Contact forces on a line: energy bounds for AAABBB with masses 6 : 1

Particles on a continuous line, at zero total momentum, have H = Σpᵢ²/2mᵢ − Σgᵢⱼ δ(xᵢ − xⱼ), with ħ = 1, masses m_A = 6 and m_B = 1, and couplings g_AA = 0, g_AB = 1 and g_BB = 0. Like particles are bosons. Bound the bottom E of the spectrum of AAABBB, and test its stability.

Bounds given as decimals are rounded outwards (lower ones down, upper ones up), and decimal values of ε down. Percentages come from the printed numbers.

Pairs. If the kinetic energy is shared out as Σaᵢⱼpᵢⱼ², with pᵢⱼ conjugate to xᵢ − xⱼ, each attractive pair contributes at least −g²/4a. With μ the reduced mass, the naive a = 1/(10μ) drops the pairs' overall motion, and Hall and Post's a = (mᵢ + mⱼ)/(2μΣm) does not. Their optimized version also mixes spectators' momenta into each pᵢⱼ (particles are numbered alphabetically). Percentages are gaps to the best upper bound, relative to its size.
The attractive pairs AB get a = 7/60 and E ≥ 9 × (−15/7) = −135/7 (194%), or a = 7/36 and E ≥ 9 × (−9/7) = −81/7 (76%). With p₁₄ = (p₁ − p₄)/2 + (21/113)(p₂ + p₃) + (61/226)(p₅ + p₆), the shares can be a = 0.28099, rounded down, and E ≥ −8.008 (22%).

Orderings. Cut space into the orderings of the particles, and split each contact's g into shares y and y′ for the two orderings that meet there. In one ordering, give the particles numbers u that step up by y from left to right. Completing the squares |∂ᵢΨ + 2mᵢuᵢΨ|², with Σmu shifted to 0, absorbs those shares and leaves the energy ε = −2[Σmu² − (Σmu)²/Σm], so E ≥ min ε. One choice is y = g/2. Another is Barta's, 2mᵢuᵢ = −∂ᵢ ln ψ for ψ = exp(−Σκᵢⱼ|xᵢ − xⱼ|) with κ = μg, and then ε is ψ's local energy. Mirror images are counted together.
Here κ = 0 (AA), 6/7 (AB) and 0 (BB).
ordering | ε for y = g/2 | 2mu from ψ | its ε
AAABBB | −9/7 | −18/7, −18/7, −18/7, 18/7, 18/7, 18/7 | −81/7
AABABB | −271/21 | −18/7, −18/7, 6/7, −6/7, 18/7, 18/7 | −57/7
AABBAB | −223/21 | −18/7, −18/7, 6/7, 6/7, 6/7, 18/7 | −255/49
AABBBA | −57/7 | −18/7, −18/7, 6/7, 6/7, 6/7, 18/7 | −135/49
ABAABB | −223/21 | −18/7, −6/7, −6/7, −6/7, 18/7, 18/7 | −375/49
ABABAB | −205/7 | −18/7, −6/7, −6/7, 6/7, 6/7, 18/7 | −33/7
ABABBA | −535/21 | −18/7, −6/7, −6/7, 6/7, 6/7, 18/7 | −111/49
ABBAAB | −199/21 | −18/7, −6/7, −6/7, 6/7, 6/7, 18/7 | −33/7
BAAABB | −31/21 | −18/7, −6/7, −6/7, −6/7, 18/7, 18/7 | −495/49
BAABAB | −85/7 | −18/7, −6/7, −6/7, 6/7, 6/7, 18/7 | −351/49
Halving is limited by ABABAB, where u = (0, 1/2, 1, 3/2, 2, 5/2) and E ≥ −2[155/4 − (45/2)²/21] = −205/7 (346%). Barta's choice is limited by AAABBB, and gives E ≥ −81/7 (76%).

Best shares. Maximizing min ε, with y + y′ ≥ g at each contact, is a convex problem, whose solution is rounded here. The last column compares its multipliers with the orderings' probabilities in the best one-term trial state, each rounded so that they add up to 1.
ordering | y | ε | probability
AAABBB | 0, 0, 1.16, 0, 0 | −6.921 | 0.093 / 0.065
AABABB | 0, 0.54, −0.16, 0.98, 0 | −6.792 | 0.094 / 0.080
AABBAB | 0, 0.63, 0, 0.02, 0.83 | −6.840 | 0.065 / 0.078
AABBBA | 0, 0.69, 0, 0, 0.17 | −6.754 | 0.024 / 0.045
ABAABB | −0.04, 0.46, 0, 1.05, 0 | −6.877 | 0.113 / 0.105
ABABAB | 0.01, 0.37, 0.41, −0.05, 0.88 | −6.846 | 0.082 / 0.103
ABABBA | 0.05, 0.31, 0.5, 0, 0.12 | −6.879 | 0.031 / 0.059
ABBAAB | 0.08, 0, 0.59, 0, 0.95 | −6.864 | 0.077 / 0.103
BAAABB | 1.04, 0, 0, 1.1, 0 | −6.876 | 0.235 / 0.183
BAABAB | 0.99, 0, 0.5, −0.1, 0.92 | −6.872 | 0.186 / 0.179
So E ≥ −6.921, and with six decimals in y, E ≥ −6.863 (4.6%, 0.1 s).

Upper bounds. The state exp(−Σ c × gap between neighbours) is continuous if each rate c depends only on the two groups that the gap separates, and an ordering then has weight Π1/c, as does its mirror image.
Barta's ψ has c = 18/7 (A|AABBB), 18/7 (B|AAABB), 36/7 (AA|ABBB), 24/7 (AB|AABB), 36/7 (BB|AAAB), 54/7 (AAA|BBB) and 30/7 (AAB|ABB), and the weighted mean of its ε gives E ≤ −5.772. Rates (4, 2.3, 6.2, 4.7, 4.6, 6.8, 5.5) give −6.484, and a sum of six such terms gives −6.561 (11 s).

Result. The same method bounds the fragments, whose energies are the break-up thresholds. For the whole cluster, −6.863 ≤ E ≤ −6.561. The thresholds obey E(AAABB) ≥ −4.333, E(AABBB) ≥ −3.700, E(AABB) + E(AB) ≥ −2.809 and E(AAAB) + E(BB) ≥ −2.004, and the rest are no lower than the last, so AAABBB is stable by at least 2.2.